IMS localization for one electron and a row of nuclei

(a) One electron has H = −∇² − Σ2Zᵢ/rᵢ in Rydberg units, with fixed charges Z = (3, 1, 2, 2) on a line at x = (0, 9/2, 9, 15). Enclose its lowest energy E₀, without the nuclei's repulsion.
(b) As in (a), with x = (0, 6, 12, 20).
(c) As in (a), with x = (0, 24, 48, 80).

Bounds are rounded outwards (lower ones down, upper ones up), and each ramp's cost is rounded up. Percentage gaps come from the rounded numbers as printed.

(a) Sharing the kinetic energy in proportion to the charges gives the united atom's energy. The united atom gives E₀ ≥ −(3 + 1 + 2 + 2)² = −64. To use the distances, write H = ΣJHJ − Σ|∇J|² for cut-offs J on overlapping slabs, with ΣJ² = 1. A cosine ramp of width w costs π²/(4w²) < 5/(2w²), and a slab pays for its narrower ramp. With the kinetic energy a slab's own nucleus gives at least −Z², and each other one at least −2Z over its distance from the slab.

With the ramps on [1, 3], [5, 7] and [11, 13], the slabs give
  around x = 0: −9 − 4/3 − 2/3 − 1/3 − 5/8 = −287/24 > −11.96
  around x = 9/2: −1 − 6 − 2 − 1/2 − 5/8 = −81/8 > −10.13
  around x = 9: −4 − 6/5 − 4 − 2 − 5/8 = −473/40 > −11.83
  around x = 15: −4 − 6/11 − 4/13 − 2 − 5/8 = −8555/1144 > −7.48
and E₀ is at least the least of these.

The 1s state of charge Z has ⟨1/r⟩ = 1/R − (1/R + Z)e^(−2ZR) about a point at distance R. The 1s state at x = 0 gives E₀ ≤ −9 − 4/9 + 58e^(−27)/9 − 4/9 + 112e^(−54)/9 − 4/15 + 184e^(−90)/15 < −10.15.

So −11.96 ≤ E₀ ≤ −10.15, a gap of 18% of the upper bound's size.

(b) The united atom gives E₀ ≥ −(3 + 1 + 2 + 2)² = −64.

With the ramps on [1, 3], [7, 10] and [16, 18], the slabs give
  around x = 0: −9 − 2/3 − 4/9 − 4/17 − 5/8 = −13429/1224 > −10.98
  around x = 6: −1 − 6 − 2 − 2/5 − 5/8 = −401/40 > −10.03
  around x = 12: −4 − 6/7 − 2 − 2 − 5/8 = −531/56 > −9.49
  around x = 20: −4 − 3/8 − 1/5 − 1 − 5/8 = −31/5 = −6.2
and E₀ is at least the least of these.

The 1s state at x = 0 gives E₀ ≤ −9 − 1/3 + 19e^(−36)/3 − 1/3 + 37e^(−72)/3 − 1/5 + 61e^(−120)/5 < −9.86.

So −10.98 ≤ E₀ ≤ −9.86, a gap of 11% of the upper bound's size.

(c) The united atom gives E₀ ≥ −(3 + 1 + 2 + 2)² = −64.

With the ramps on [1, 9], [25, 37] and [49, 77], the slabs give
  around x = 0: −9 − 2/15 − 4/39 − 4/71 − 5/128 > −9.332
  around x = 24: −1 − 6 − 4/11 − 4/43 − 5/128 > −7.496
  around x = 48: −4 − 6/25 − 2 − 4/3 − 5/288 = −54653/7200 > −7.591
  around x = 80: −4 − 6/49 − 2/25 − 4 − 5/1568 > −8.206
and E₀ is at least the least of these.

The 1s state at x = 0 gives E₀ ≤ −9 − 1/12 + 73e^(−144)/12 − 1/12 + 145e^(−288)/12 − 1/20 + 241e^(−480)/20 < −9.216.

So −9.332 ≤ E₀ ≤ −9.216, a gap of 1.3% of the upper bound's size.